7 repelling beads joined by 10 springs

Classical beads a to g move in three dimensions. Each of the springs ab, ae, bc, bd, bf, cd, cf, de, df, dg has the energy r²/2, and each of the 21 pairs of beads adds 1/r², r being their distance. Springs can cross. Enclose the lowest energy E₀.

Bounds are rounded outwards (lower ones down, upper ones up), the best c down, and energies in other dimensions up. Gaps come from the printed bounds.

For any w > 0, 1/r² ≥ m(w) − wr²/2 with m = √(2w), and equality at w = 2/r⁴. Giving each pair a weight w leaves Σ m(w) plus a quadratic form in the positions, with the matrix Ω = L − L(w), where L is the springs' graph Laplacian and L(w) that of the weights. So Ω ⪰ 0 proves E₀ ≥ Σ m(w).

Equal weights. The degrees are 2, 4, 3, 5, 2, 3, 1, and det(λ − L) = λ(λ − 4)(λ⁵ − 16λ⁴ + 92λ³ − 232λ² + 254λ − 98). Its lowest nonzero root, 0.9099, must cover the eigenvalue 7w of L(w), so w = 0.1299 (rounded down) and E₀ ≥ 10.70.

Paths. There are 10, 10, 1 pairs at graph distances D = 1, 2, 3. Try w = c/D⁴. By Cauchy–Schwarz a pair's r² is at most D times the sum of r² along a shortest path, so it loads each spring there by c/D³, shared equally among such paths. The loads, divided by c, are
dg: 1 + 4/8 + 1/27 = 1.537
de: 1 + 4/8 + (1/2)/27 = 1.5185
ab: 1 + 3/8 + (1/2)/27 = 1.3935
bd: 1 + 2/8 + (1/2)/27 = 1.2685
cd df: 1 + 2/8 = 1.25
ae: 1 + 1/8 + (1/2)/27 = 1.1435
bc bf: 1 + 1/8 = 1.125
cf: 1
Loads up to 1 keep Ω ⪰ 0, so c ≈ 0.6506. The unrounded c gives m ≈ 1.1407, 0.2852, 0.1267 and E₀ ≥ 14.38. Testing Ω directly allows c = 0.7486, for 15.43.

Free weights. E is convex in the Gram matrix of the beads, so its minimum in 6 dimensions is easy to find, and its unrounded distances give the best w, here rounded down.
pairs | D | r | w | m
ab | 1 | 1.329 | 0.641 | 1.1323
ae | 1 | 1.260 | 0.792 | 1.2586
bc bf | 1 | 1.219 | 0.906 | 1.3461
bd | 1 | 1.274 | 0.758 | 1.2313
cd df | 1 | 1.283 | 0.737 | 1.2141
cf | 1 | 1.166 | 1.08 | 1.4697
de | 1 | 1.411 | 0.504 | 1.0040
dg | 1 | 1.374 | 0.561 | 1.0592
ac af | 2 | 2.423 | 0.058 | 0.3406
ad | 2 | 1.986 | 0.128 | 0.5060
be | 2 | 1.737 | 0.219 | 0.6618
bg | 2 | 2.646 | 0.0407 | 0.2853
ce ef | 2 | 2.413 | 0.0589 | 0.3432
cg fg | 2 | 2.295 | 0.0721 | 0.3797
eg | 2 | 2.193 | 0.0865 | 0.4159
ag | 3 | 3.192 | 0.0192 | 0.1960
Ω has the diagonal 0.304, 0.529, 0.088, 1.575, 0.281, 0.088, 0.148, and exact elimination finds only the positive pivots 0.304, 0.105, 0.07, 0.09, 0.002, 0.001. So E₀ ≥ 16.467. Weights of 14 digits (<0.01 s) give 16.478146, and with the best of 150 descents in 3D,
16.478146 ≤ E₀ ≤ 16.478147.

Relative to the upper bound, the gap is 35% with equal weights, 13% with paths, 6.4% with the best c and under 0.0001% with free weights. The relaxed optimum spans 3 dimensions (numerically), with Σx² = 6.15, 4.51, 0.679 along its principal axes. The best energies found in 1D (23.8630) and in 2D (16.9480) obey the same bound.